Foreseeing from small pieces where a 2-RDM bound needs help: 10 electrons in 8 orbitals of pyruvic acid with its C4–O5 bond stretched to 2.45 Å

Pyruvic acid (C₃H₄O₃, SMILES CC(=O)C(=O)O, with its heavy atoms numbered from the left), with its C4–O5 bond stretched from 1.20 to 2.45 Å. Bond lengths in Å: C2–C4 1.54; C4–O6 1.32. We keep 10 electrons in 8 localized RHF/6-31G* orbitals, and freeze the other 36. Filled in the mean field: 1 = sp(C4), 2 = s(O5), 3 = σ(C2–C4), 4 = p(O5), 5 = p′(O5). Empty: 6 = π*(C4–O6), 7 = p′′(O5), 8 = σ*(C2–C4).

H = Σ h_pq E_pq + ½ Σ (pq|rs)(E_pq E_rs − δ_qr E_ps), where E_pq = a_p†a_q + b_p†b_q, and a and b annihilate up and down electrons. Our bounds are for this finite model, defined by these rounded integrals, with h_pq = h_qp, (pq|rs) = (qp|rs) = (rs|pq) and all others zero. Repulsion integrals under 6 were replaced by their mean field. All energies are in millihartree.
h11 = −3649, h22 = −5651, h33 = −3425, h44 = −4977, h55 = −4980, h66 = −2939, h77 = −4923, h88 = −2425, h12 = −61, h13 = −126, h17 = −380, h18 = 6, h23 = 9, h27 = −134, h28 = 36, h34 = 3, h37 = 153, h38 = 289, h48 = 51, h56 = 79, h67 = 2, h68 = −6, h78 = −15
(11|11) = 620, (11|22) = 289, (11|33) = 414, (11|44) = 283, (11|55) = 283, (11|66) = 509, (11|77) = 335, (11|88) = 421, (22|22) = 795, (22|33) = 179, (22|44) = 763, (22|55) = 764, (22|66) = 204, (22|77) = 735, (22|88) = 178, (33|33) = 725, (33|44) = 179, (33|55) = 178, (33|66) = 474, (33|77) = 211, (33|88) = 640, (44|44) = 789, (44|55) = 711, (44|66) = 202, (44|77) = 686, (44|88) = 178, (55|55) = 791, (55|66) = 203, (55|77) = 687, (55|88) = 178, (66|66) = 581, (66|77) = 243, (66|88) = 466, (77|77) = 740, (77|88) = 211, (88|88) = 621
(12|12) = 9, (13|13) = 17, (16|16) = 67, (17|17) = 60, (18|18) = 27, (24|24) = 156, (25|25) = 156, (27|27) = 145, (36|36) = 30, (37|37) = 6, (38|38) = 153, (45|45) = 39, (47|47) = 37, (57|57) = 37, (67|67) = 6, (68|68) = 28
(11|13) = 17, (11|17) = −91, (11|18) = 14, (11|27) = 45, (11|38) = −97, (11|56) = 8, (11|78) = −11, (22|13) = −7, (22|17) = 117, (22|18) = 9, (22|28) = −8, (22|37) = −35, (22|38) = −19, (22|48) = −10, (22|56) = −24, (33|13) = 20, (33|17) = −69, (33|18) = −44, (33|27) = 22, (33|37) = 31, (33|56) = 8, (33|78) = 6, (44|13) = −6, (44|17) = 107, (44|18) = 9, (44|28) = −7, (44|37) = −32, (44|38) = −18, (44|48) = −11, (44|56) = −22, (55|13) = −6, (55|17) = 107, (55|18) = 9, (55|28) = −7, (55|37) = −32, (55|38) = −18, (55|48) = −9, (55|56) = −25, (66|13) = 20, (66|17) = −90, (66|27) = 28, (66|37) = 13, (66|38) = −110, (66|56) = 10, (66|78) = −10, (77|13) = −6, (77|17) = 104, (77|18) = 10, (77|27) = 11, (77|28) = −7, (77|37) = −33, (77|38) = −29, (77|48) = −8, (77|56) = −19, (77|78) = −7, (88|13) = 12, (88|17) = −72, (88|18) = −32, (88|27) = 23, (88|37) = 27, (88|38) = 10, (88|56) = 8
(12|27) = 35, (13|17) = −7, (13|18) = −16, (13|38) = −15, (14|47) = 9, (15|57) = 9, (16|25) = 6, (16|36) = 26, (16|67) = −18, (16|68) = −22, (17|37) = −10, (17|38) = 24, (17|56) = −7, (18|38) = −9, (18|78) = −9, (23|27) = −9, (25|26) = −7, (36|68) = −27, (38|78) = 13

We want to raise a lower bound on the energy E of the lowest singlet. In a large molecule, trying every condition would be too slow. Can small pieces of it, as in the method of increments, tell us which to add? The variational 2-RDM (two-electron reduced density matrix) lower bound, or bootstrap, is a semidefinite program. Its unknowns are the one- and two-body moments (expectation values), and it minimizes ⟨H⟩ under conditions that the true state meets. The moments that it finds, the minimizer, need not be those of any state. They can be taken real, and averaged over spin rotations. We start with the sum rules ⟨N⟩ = 10, ⟨E_pq N⟩ = 10⟨E_pq⟩ and ⟨S²⟩ = 0, and with ⟨O†O⟩ ≥ 0 for every O that removes two electrons (the P condition), adds two (Q) or moves one (G). At each step we try several further conditions, and keep the cheapest that gains at least half as much as the best.

For orbital 1, say, α1 = a1†a1, β1 = b1†b1, α1′ = 1 − α1, n1 = E11, m1 = 2 − n1, S1 is its spin, and z1 and s1 project on zero and single occupation. A configuration lists the number of electrons in each orbital. The upper bound comes from a trial state, here the lowest singlet eigenvector, at −26278.147. Its main configurations, with their weights rounded down, are 22222000 77.9%, 12221110 9.9%, 22221100 3.1%, 22220020 2.8%, 22202020 2.7%, 02222200 0.72%. Numbers are computed in floating point unless they are called proved. Proved bounds are rounded outwards. Unproved energies and gains can be off by 1 in their last digit, as we round them so that they add up. Working uses the printed numbers, an expectation value given without working uses the unrounded moments, and a 0 may be a small number rounded.

We group each empty orbital with the filled one with which it has the largest exchange integral (pq|pq), which gives {1,6}, {2,7}, {3,8}, {4} and {5}. A piece is a few of these groups, with the other orbitals frozen at their mean-field occupations. P, Q and G are exact for two electrons or two holes, so the error starts with pairs of groups. We compare them with the lowest singlet of each such piece that has two to four empty orbitals.
piece | filled orbitals | largest integral that excites both | gap
{1,2,6,7} | sp(C4) and s(O5) | none | 1.595
{1,3,6,8} | sp(C4) and σ(C2–C4) | (16|36) = 26 | 1.129
{2,3,7,8} | s(O5) and σ(C2–C4) | none | 0.019
If these errors simply added, the whole bound's would be 2.743.

Step 1. P, Q and G give −26300.590, which leaves a gap of 22.443. We show a few of the moments, rounded, in units of 10⁻³. We mostly pick ones that differ a lot from the trial state's, or that a test below depends on.
moment | meaning | trial state | minimizer
m1 | holes in sp(C4) | 128 | 285
m1m5 | holes in sp(C4) times holes in p′(O5) | 105 | 294
m3n7 | holes in σ(C2–C4) times electrons in p′′(O5) | 12 | 58
m3n8 | holes in σ(C2–C4) times electrons in σ*(C2–C4) | 27 | 44
S5·S6 | spin correlation of p′(O5) and π*(C4–O6) | −87 | −198
E71 | an electron from sp(C4) to p′′(O5) | 115 | 255
E51² | a pair from sp(C4) to p′(O5) | 16 | 48
Against the trial state, the minimizer changes the terms of H that move no electrons by +50.76. Among the others, it saves most on moving an electron from sp(C4) to p′′(O5) (−37.64), then a pair from sp(C4) to p′′(O5) (−13.98).
With K = n6 + n7 + n8 electrons excited, ⟨K(K − 1)⟩/⟨K⟩ would be 1 for double excitations alone. It is 0.97 in the trial state and 1.42 in the minimizer, whose excitations come in larger bunches.

To find the numbered tests, we scan thousands of simple inequalities at the minimizer, and pick a few that it breaks, favouring short ones with a large estimated gain.

(1) X = α7 + α8 − α3′ takes integer values, so X(X − 1) ≥ 0.
⟨½X(X − 1)⟩ = ⟨α3′ − α3′α7 − α3′α8 + α7α8⟩ = 21 − 18 − 11 + 5 = −3, which is impossible. The trial state gives 0.7.

(2) An orbital that is empty or doubly occupied acts as a spin ½ (Anderson's pseudospin), which adding a pair flips. W = ¼[(n1 − 1)(n5 − 1) + (E15² + E51²)] is a product of the pseudospins of sp(C4) and p′(O5). It is ¼ or −¾ if neither is singly occupied, and otherwise 0. So W ≤ ¼(1 − s5).
⟨¼(1 − s5) − W⟩ = ⟨¼ m1 + ½ z5 − ¼ m1m5 − ½ E51²⟩ = ¼(285) + ½(16) − ¼(294) − ½(48) = −18.25, which is impossible. The trial state gives 12.5.

Erdahl's T1 condition is ⟨O†O + OO†⟩ ≥ 0 for any sum O of products of three annihilators. The three-body terms cancel. T2 is like T1, but for products of a creator followed by two annihilators. Braces limit O to some orbitals. Doublet or quartet limits O to that spin. We can ask that a few orbitals have a positive reduced density matrix, with only the electron numbers and spins that the other orbitals can complete. Its higher moments are new unknowns, shared with any other condition on those orbitals.
A condition's cost is its number of Lagrange multipliers: one for an equation or inequality, and r(r + 1)/2 for each spin block with r rows, which makes 6304 for P, Q and G. Its gain is the rise in the bound when we add it and solve again. Its gain in its piece is defined in the same way, for the piece made of its own orbitals, with the conditions kept so far that lie there.
condition | cost | gain in its piece | gain
T1 on {1,2,6,7} | 220 | 1.595 | 0.726
T1 on {1,3,6,8} | 220 | 0.996 | 3.205
quartet T2 on {1,2,6,7} | 300 | 1.595 | 0.085
quartet T2 on {2,3,7,8} | 300 | 0.018 | 0.047
density matrix of {1,3,6,8} | 902 | 1.129 | 5.534
density matrix of {2,3,7,8} | 902 | 0.019 | 0.391
We keep T1 on {1,3,6,8}, and the gap falls to 19.238.

Step 2.
moment | meaning | trial state | minimizer
m1 | holes in sp(C4) | 128 | 270
m1m5 | holes in sp(C4) times holes in p′(O5) | 105 | 276
m1n6 | holes in sp(C4) times electrons in π*(C4–O6) | 137 | 292
S5·S6 | spin correlation of p′(O5) and π*(C4–O6) | −87 | −183
E71 | an electron from sp(C4) to p′′(O5) | 115 | 237
⟨K(K − 1)⟩/⟨K⟩ is 1.39, against 0.97 in the trial state.

The negative eigenvalues of the whole T1 matrix, over spin orbitals, add up to −490 in those units, with most weight on products of the orbitals 166 (10%), 156 (10%), 116 (8%) and 167 (7%). Those of T2 add up to −2983, led by 7†16 (6%), 5†16 (6%), 1†57 (4%) and 7†56 (4%).

(3) This tests the amplitude for moving an electron from sp(C4) to p′′(O5) with the T1 operators u = a1a6b6, v = a5b6a7 and w = a6b6a7, writing (u,v) for ⟨u†v + vu†⟩.
(u,u) = ⟨α1α6β6 + α1′α6′β6′⟩ = ⟨α1′ − α1′α6 − α1′β6 + α6β6⟩ = 135 − 58 − 88 + 14 = 3
(v,v) = ⟨α5β6α7 + α5′β6′α7′⟩ = ⟨α5′ − α5′β6 − α5′α7 + β6α7⟩ = 152 − 15 − 73 + 96 = 160
(w,w) = ⟨α6β6α7 + α6′β6′α7′⟩ = ⟨1 − α6 − β6 − α7 + α6β6 + α6α7 + β6α7⟩ = 1000 − 142 − 142 − 186 + 14 + 63 + 96 = 703
(u,v) = ⟨−a5†a7†a6a1⟩ = −33
(u,w) = ⟨−a7†a1 + a7†a1α6 + a7†a1β6⟩ = −118 + 9 + 27 = −82
(v,w) = ⟨−a6†a5 + a6†a5β6 + a6†a5α7⟩ = −151 + 2 + 12 = −137
For O = 7u + 2v + w, (O,O) = 49(3) + 4(160) + 703 + 28(−33) + 14(−82) + 4(−137) = −1130, which is impossible. The trial state gives 368.

(4) This tests the amplitude for moving two electrons from sp(C4) and π*(C4–O6) to p′(O5) and p′′(O5) with the T2 operators u = b5†a1a6, v = b1†a1a7 and w = b1†a5a6.
(u,u) = ⟨α1β5′α6 + α1′β5α6′⟩ = ⟨α1′ − α1′β5′ − α1′α6 + β5′α6⟩ = 135 − 86 − 58 + 15 = 6
(v,v) = ⟨α1β1′α7 + α1′β1α7′⟩ = ⟨α1′ − α1′β1′ − α1′α7 + β1′α7⟩ = 135 − 46 − 134 + 53 = 8
(w,w) = ⟨β1′α5α6 + β1α5′α6′⟩ = ⟨α5′ − β1′α5′ + β1′α6 − α5′α6⟩ = 152 − 86 + 88 − 137 = 17
(u,v) = ⟨−a7†b5†b1a6⟩ = −21
(u,w) = ⟨−a5†b5†b1a1⟩ = −25
(v,w) = ⟨a1†a7†a6a5⟩ = 3
For O = 4u + 3v + 2w, (O,O) = 16(6) + 9(8) + 4(17) + 24(−21) + 16(−25) + 12(3) = −632, which is impossible. The trial state gives 336.

T2′ extends T2 by letting each of its two squares add its own single annihilators, on any of the same orbitals, to O.
condition | cost | gain in its piece | gain
quartet T2 on {1,3,6,8} | 300 | 0.000 | 0.389
quartet T2 on {2,3,7,8} | 300 | 0.018 | 0.021
T1 on {1,3,4,6,8} | 875 | 0.006 | 0.149
density matrix of {1,2,6,7} | 902 | 1.595 | 5.012
density matrix of {1,3,6,8} | 902 | 0.133 | 2.329
density matrix of {2,3,7,8} | 902 | 0.019 | 0.210
quartet T2 on {1,3,4,6,8} | 1275 | 0.006 | 0.412
T2′ on {1,2,6,7} | 2928 | 1.595 | 3.322
We keep the density matrix of {1,2,6,7}, and the gap falls to 14.226.

Step 3. The unit is now 10⁻⁴.
moment | meaning | trial state | minimizer
n7 | electrons in p′′(O5) | 2396 | 4104
m1m3 | holes in sp(C4) times holes in σ(C2–C4) | 38 | 266
S5·S6 | spin correlation of p′(O5) and π*(C4–O6) | −871 | −1780
E31 | an electron from sp(C4) to σ(C2–C4) | 271 | 802
E71 | an electron from sp(C4) to p′′(O5) | 1150 | 2094
⟨K(K − 1)⟩/⟨K⟩ is 1.15, against 0.97 in the trial state.

(5) This tests the amplitude for moving an electron from sp(C4) to σ(C2–C4) with the T2 operators u = b1†a3a8, v = b7†a3a8 and w = b1†a1a8.
(u,u) = ⟨β1′α3α8 + β1α3′α8′⟩ = ⟨α3′ − β1′α3′ + β1′α8 − α3′α8⟩ = 246 − 82 + 53 − 94 = 123
(v,v) = ⟨α3β7′α8 + α3′β7α8′⟩ = ⟨α8 + α3′β7 − α3′α8 − β7α8⟩ = 103 + 70 − 94 − 62 = 17
(w,w) = ⟨α1β1′α8 + α1′β1α8′⟩ = ⟨α1′ − α1′β1′ − α1′α8 + β1′α8⟩ = 1290 − 230 − 51 + 53 = 1062
(u,v) = ⟨b7†b1α3′ − b7†b1α8⟩ = −38 − 25 = −63
(u,w) = ⟨−a3†a1 + a3†a1β1′ + a3†a1α8⟩ = −401 + 26 + 12 = −363
(v,w) = ⟨−a1†b7†b1a3⟩ = 81
For O = 4u + 3v + w, (O,O) = 16(123) + 9(17) + 1062 + 24(−63) + 8(−363) + 6(81) = −747, which is impossible. The trial state gives 209.

From here on, if no candidate gains much, we also try T2′ on one or two pieces of three groups, which we pick by an estimate on the whole molecule.
condition | cost | gain in its piece | gain
T1 on {1,2,6,7} | 220 | 0.000 | 0.000
T1 on {2,3,4,7,8} | 875 | 0.063 | 0.064
density matrix of {2,3,7,8} | 902 | 0.019 | 0.273
quartet T2 on {1,2,4,6,7} | 1275 | 0.000 | 0.001
T2′ on {1,2,6,7} | 2928 | 0.000 | 0.000
T2′ on {1,3,6,8} | 2928 | 0.132 | 1.199
T2′ on {1,3,4,6,8} | 10455 | 0.138 | 1.452
T2′ on {1,2,3,6,7,8} | 30201 | 1.423 | 8.011
The last addition has cut the gain of T2′ on {1,2,6,7} from 3.322 to 0.000. We keep T2′ on {1,2,3,6,7,8}, and the gap falls to 6.215.

In one more step we solve with 8 conditions, but the one that we would keep narrows the gap by only 4%. We stop without it.

At two of the three steps, a condition with the largest gain in its piece also gained most in the whole. But at one of those steps it shared that largest gain with one that did worse in the whole. These three additions cost 31323. Leaving out each addition in turn would lose 0.546, 2.041 and 8.011. For comparison, P, Q and G would leave 9.922 with all of T1 at a cost of 15792, or 4.396 with all of T2′ at a cost of 164856.

For the conditions that we kept, the Lagrange multipliers write H as a constant plus terms with nonnegative expectation values (a sum-of-squares certificate, too long to print). Rounding them and the trial state, checking in exact arithmetic and rounding the result outwards proves −26284.363 ≤ E ≤ −26278.147.
Evaluating the certificate in the trial state shows where the remaining gap is, rounded so as to add up: 0.367 in P, 0.390 in Q, 2.214 in G, 0.130 in T1 on {1,3,6,8}, 0.851 in the density matrix of {1,2,6,7} and 2.263 in T2′ on {1,2,3,6,7,8}.